Bounds on the magnetization curve of the spin-1/2 Heisenberg antiferromagnet on the bilayer triangular lattice, J = (1, 2/3)

Spins 1/2 sit on the infinite bilayer triangular lattice. Its 2D cell has two sites (A1, A2), and A1(1,0) is A1 shifted by (1,0) cells. Each cell's seven bonds form two symmetry classes:
class 1, J₁ = 1: A1–A1(1,0), A1–A1(0,1), A1–A1(1,−1), A2–A2(1,0), A2–A2(0,1), A2–A2(1,−1) (in a layer, making separate nets)
class 2, J₂ = 2/3: A1–A2 (rungs, making dimers)
H = Σ J Sᵢ·Sⱼ − h Σ Sᶻᵢ counts each bond once, with ħ = 1. Bound the ground-state energy per site e at every h ≥ 0, and the field h* at which all spins become polarized.

Decimal bounds and ranges are rounded outwards (lower ends down, upper ends up). Gaps and the trial energy's size come from the rounded bounds.

Let c₁, c₂ be the mean of ⟨S·S⟩ over each class, and m that of ⟨Sᶻ⟩. Then e = 3c₁ + (1/3)c₂ − hm. A piece with total spin T has Tᶻ ≤ T, so any rising line under its levels, plotted against T, is an operator inequality in Tᶻ. Averaged over the piece's symmetry copies, it holds for these means in any state. S₁, S₂, … are a piece's spins as listed, and a sum of spins shares its letter with its quantum number.

The bond A1–A1(1,0) has levels −3/4, 1/4 at T = 0, 1, so c₁ ≥ max[−3/4, 2m − 3/4].
The bond A1–A2 likewise gives c₂ ≥ max[−3/4, 2m − 3/4].
(a) On the triangle {A1, A1(1,0), A1(0,1)}, T = S₁+S₂+S₃ gives S₁·S₂ + S₁·S₃ + S₂·S₃ = (1/2)T(T+1) − 9/8. Its lowest level for each T is −3/4, 3/4 at T = 1/2, 3/2, and Tᶻ averages to 3m. So
  3c₁ ≥ max[−3/4, (9/2)m − 3/2].

Minimizing e under these, with c₁ ≤ 1/4, c₂ ≤ 1/4 and |m| ≤ 1/2, gives a broken line:
h | optimal c₁, c₂ | optimal m | e ≥
0 to 2/3 | −1/4, −3/4 | 0 | −1
2/3 to 31/6 | −1/4, −5/12 | 1/6 | −8/9 − (1/6)h
above 31/6 | 1/4, 1/4 | 1/2 | 5/6 − (1/2)h
As e is concave in h, and its slope is at least −1/2, only the corners need proof, each by a positive combination of the inequalities:
  h = 0: e = (1/3)c₂ + 3c₁ ≥ −1/4 − 3/4 = −1
  h = 2/3: e = (1/3)(c₂ − 2m) + 3c₁ ≥ −1/4 − 3/4 = −1
  h = 31/6: e = (1/3)(c₂ − 2m) + (3/2)(2c₁ − 3m) ≥ −1/4 − 3/2 = −7/4

Trial states give upper bounds. In the cone state the spins have azimuth 0° at A1, 180° at A2, advancing by 120° and 240° per cell along the axes, and one polar angle θ. So e ≤ −(11/24) sin²θ + (5/6) cos²θ − (1/2)h cos θ, which is least at cos θ = (6/31)h, up to 1.
State 1 has all spins up: c₁ = 1/4, c₂ = 1/4 and m = 1/2, so e ≤ 5/6 − (1/2)h.

The pieces are added one at a time below. Gaps are relative to 0.458, the size of the trial energy at h = 0. The last column is what the inequalities allow once e is at most the trial energy, before that is rounded.
h | e ≥ from bonds | with (a) | e ≤ | gap | m over its saturated value
0 | −2.500 | −1.000 | −0.458 (cone) | 118% | ≤ 0.50
1 | −2.500 | −1.056 | −0.506 (cone) | 120% | ≤ 0.60
2 | −2.500 | −1.223 | −0.651 (cone) | 125% | ≤ 0.70
3 | −2.500 | −1.389 | −0.893 (cone) | 108% | ≤ 0.80
4 | −2.500 | −1.556 | −1.232 (cone) | 71% | 0.13 to 0.89
5 | −2.500 | −1.723 | −1.668 (cone) | 12% | 0.30 to 0.99

Above h = 31/6 the lower bound equals the polarized state's energy, so h* ≤ 31/6 < 5.167. The cone is lower than that state up to h = 31/6. So h* = 31/6 exactly.